Two-sided bounds on the ionization energies of GaAs

GaAs has a bond of 2.19 Å, with z pointing from Ga to As. Ĥ is the Coulomb Hamiltonian of 8 electrons (56 more are frozen) in 8 orbitals: 13σ² 14σ² 7π⁴ of Hartree–Fock (RHF) in cc-pVTZ, and the 4 virtual combinations closest to the STO-3G space. Its rounded integrals define a finite-basis problem, not the continuum one. Energies are in eV, with totals counted from E(RHF) = −4157.444 Eh. The Fock levels are 13σ −19.87 (75% on As), 14σ −11.68 (67% on Ga), 7π −7.75 (75% on As), 15σ −0.88 (55% on Ga), 8π 3.41 (76% on Ga) and 16σ 10.72 (54% on Ga). Percentages are uncertified weights of orbitals on atoms and, below, of vectors in excitations i → a of the RHF determinant (only the largest are listed).

ψ is the lowest of 492 ¹A₁ states (in C₂v). Bound the vertical ionization energies I₁ ≤ I₂ ≤ …, counted within each symmetry, to ²B₂ and ²A₁ states of GaAs⁺ in the same orbitals, with trial spaces of up to n + 1 holes and n particles (1h, 2h1p, …) and sharp floors under higher levels. Bounds are rounded outwards. Widths are taken from the printed bounds; other table entries, intermediate steps and diagnostics use unrounded values.

As exceptions, the intervals for I + ε and comparisons between bounds come from the printed numbers. In the tables, the Ritz value θ₁ is an upper bound, and so is rounded up.

A converged Temple bound fixes ψ's energy at −2.2862. Counted from there, Ritz values θ_j are upper bounds on I_j. Let W be the Gram matrix of their residuals, with W₁₁ = σ₁². Let β_m be level m + 1, rounded down after an untimed diagonalization and proved by a Cholesky factorization, so that I_(m+1) ≥ β_m. If θ_m < β_m, the eigenvalues of the m×m matrix θ_j δ_jk − W_jk/√((β_m − θ_j)(β_m − θ_k)) are lower bounds on I₁ to I_m (Lehmann; Temple for m = 1).

²B₂ has 588 states, beginning with 85% 7π hole, 80% 7π³ → 15σ², 58% 14σ 7π → 15σ and 48% 7π² → 8π, and β₁ = 10.21, β₂ = 11.12 and β₃ = 12.06. The bare 7π hole has θ = 7.747 + 2.286, and 22% of its variance is from 2h1p terms; its largest part is 19% 14σ 7π² → 15σ 8π. At 5h4p, θ₁ = 7.700, θ₂ = 10.223, W₁₁ = 0.3187, W₂₂ = 0.4752 and |W₁₂| = 0.1615. Temple gives I₁ ≥ 7.700 − 0.3187/(10.21 − 7.700) ≈ 7.57. For m = 2 the diagonal is 7.700 − 0.3187/3.420 = 7.61 and 10.223 − 0.4752/0.897 = 9.69, and the coupling 0.1615/√(3.420×0.897) = 0.0922, so I₁ ≥ 7.60 and I₂ ≥ 9.69.
space | size | ms | θ₁ | σ₁ | I₁ ≥ (m = 1) | I₁ ≥ (m = 2) | I₁ ≥ (m = 3) | I₂ without β₁
1h | 1 | 2 | 10.04 | 6.76 | −250 | – | – | –
2h1p | 17 | 4 | 9.25 | 5.31 | −20.14 | – | – | ≤ 12.84
3h2p | 103 | 5 | 7.94 | 2.72 | 4.68 | – | −32.96 | [−23.62, 11.52]
4h3p | 294 | 15 | 7.75 | 1.32 | 7.03 | −6.15 | 4.33 | [7.37, 10.58]
5h4p | 485 | 29 | 7.701 | 0.565 | 7.573 | 7.602 | 7.625 | [9.96, 10.23]
6h5p | 571 | 42 | 7.6922 | 0.0937 | 7.6886 | 7.6895 | 7.6901 | [10.188, 10.213]
At 6h5p, m = 3 is 1.7 times as tight as Temple. At 4h3p, m = 2 is 19 times looser than Temple.

²A₁ has 616 states, beginning with 85% 7π² → 15σ, 82% 7π² → 15σ, 81% 14σ hole and 54% 14σ 7π² → 15σ², and β₁ = 8.83, β₂ = 11.82 and β₃ = 12.68. The bare 14σ hole has θ = 11.681 + 2.286, and 32% of its variance is from 2h1p terms; its largest part is 28% 14σ 7π² → 8π². At 4h3p, Temple gives I₁ ≥ 8.407 − 1.392²/(8.83 − 8.407) ≈ 3.82.
space | size | ms | θ₁ | σ₁ | I₁ ≥ (m = 1) | I₁ ≥ (m = 2) | I₁ ≥ (m = 3) | I₃ without β₂
1h | 2 | 3 | 13.97 | 6.13 | – | – | – | –
2h1p | 22 | 3 | 10.33 | 5.93 | – | −27.62 | – | ≤ 13.28
3h2p | 112 | 5 | 8.90 | 3.64 | – | 3.54 | 1.94 | [5.39, 12.05]
4h3p | 308 | 12 | 8.41 | 1.39 | 3.82 | 7.83 | 7.95 | [8.57, 11.91]
5h4p | 504 | 32 | 8.344 | 0.365 | 8.069 | 8.305 | 8.312 | [11.39, 11.84]
6h5p | 594 | 50 | 8.3410 | 0.0669 | 8.3318 | 8.3397 | 8.3399 | [11.784, 11.831]
At 4h3p, m = 3 is 10 times as tight as Temple.

The best bounds, including those from β, compare with Koopmans' theorem (ε is the Fock level, as rounded) as follows, for the distinct tabulated levels enclosed to within 2 eV:
state | largest part | I | width/I | Koopmans' −ε | I + ε
1 ²B₂ | 85% 7π hole | [7.6901, 7.6922] | 0.027% | 7.75 | [−0.0599, −0.0578]
1 ²A₁ | 85% 7π² → 15σ | [8.3399, 8.3410] | 0.013% | – | –
2 ²B₂ | 80% 7π³ → 15σ² | [10.21, 10.213] | 0.029% | – | –
3 ²A₁ | 81% 14σ hole | [11.82, 11.831] | 0.093% | 11.68 | [0.140, 0.151]